Temple and Schur bounds for Ni₃Fe as a square with coupled diagonals

Sites 1, 3, 4 are Ni²⁺ (s = 1); site 2 is Fe³⁺ (s = 5/2). H = Σ J Sᵢ·Sⱼ over 6 bonds (model values, cm⁻¹):
J = 40 on 1–2, 2–4
J = 30 on 2–3
J = 9 on 1–3
J = 8 on 1–4
J = 6 on 3–4
Bound E(S), the lowest energy of total spin S, and find the ground state's spin.

Bounds are rounded outwards (lower ones down, upper ones up), and the squared elements w and the terms of Schur's sum are rounded up. Errors and differences come from the printed numbers.

With S(…) summing spins, H is H₀ = 6 S₃·S₄ + 8 S₁·S(3,4) + 40 S(1,3,4)·S₂ plus V = S₁·S₃ − 10 S₂·S₃. If S(3,4) and S(1,3,4) have spins a and b, H₀ has Kambe's levels ε = −a(a+1) − 16 b(b+1) + 20 S(S+1) − 195. Piece by piece,
  S₁·S₃ ≥ −1×(1 + 1) = −2
  −10 S₂·S₃ ≥ −10×(5/2)×1 = −25
So V ≥ −2 − 25 = −27.

By Weyl, a sector's nth level is at least its nth ε − 27; ρ is this bound for n = 2. Its first Kambe state has ⟨H⟩ = η ≥ E, where each bond of V adds J × projection factors × the dot product of the groups it joins. V's squared elements w to other states follow from 6j symbols, and only nonzero ones are listed. Temple gives E ≥ η − Σw/(ρ − η) if η < ρ. The Schur complement gives E ≥ L if L < ρ and Σ w/(ε − 27 − L) ≤ η − L.

S = 1/2, 3 multiplets: (a, b) = (2, 3) at ε = −378, (2, 2) at −282, (1, 2) at −278.
  η = −378 + 1×(1/2)×2 − 10×(1/3)×(−10) = −1031/3, between −343.6667 and −343.6666, and ρ = −309.
  To (2, 2) at −282: w = 10²×7/72 < 9.723
  To (1, 2) at −278: w = 10²×7/24 < 29.17
  Temple: E ≥ −343.6667 − 38.893/34.6666 ≥ −344.789.
  Schur: L = −344.675 works, as 9.723/35.675 + 29.17/39.675 ≤ 0.2726 + 0.7353 = 1.0079 ≤ 1.0083.

S = 3/2, 6 multiplets: (a, b) = (2, 3) at ε = −318, (2, 2) at −222, (1, 2) at −218, (2, 1) at −158, …
  η = −318 + 1×(1/2)×2 − 10×(1/3)×(−17/2) = −866/3, between −288.6667 and −288.6666, and ρ = −249.
  To (2, 2) at −222: w = 10²×16/45 < 35.56
  To (1, 2) at −218: w = 10²×16/15 < 106.7
  Temple: E ≥ −288.6667 − 142.26/39.6666 ≥ −292.254.
  Schur: L = −291.779 works, as 35.56/42.779 + 106.7/46.779 ≤ 0.8313 + 2.281 = 3.1123 ≤ 3.1123.

Diagonalization certifies −344.1766 ≤ E(1/2) ≤ −344.1765. Errors from that upper end, relative to η − E ≈ −343.6666 + 344.1765 = 0.5099, with Schur and Ritz keeping the lowest Kambe states exactly:
  Weyl: ≥ −405 (11929%)
  Temple: ≥ −344.789 (120%)
  1 state: ≥ −344.675 (97.8%), ≤ −343.6666 (100%)
  2 states: ≥ −344.644 (92%), ≤ −343.774 (79%)

For other spins Weyl gives E(5/2) ≥ −245 from (2, 3), E(7/2) ≥ −105 from (2, 3), E(9/2) ≥ 75 from (2, 3), and no less for the rest. So S = 1/2 is lowest, by between −291.779 + 344.1765 = 52.3975 and −288.6666 + 344.1766 = 55.51 cm⁻¹.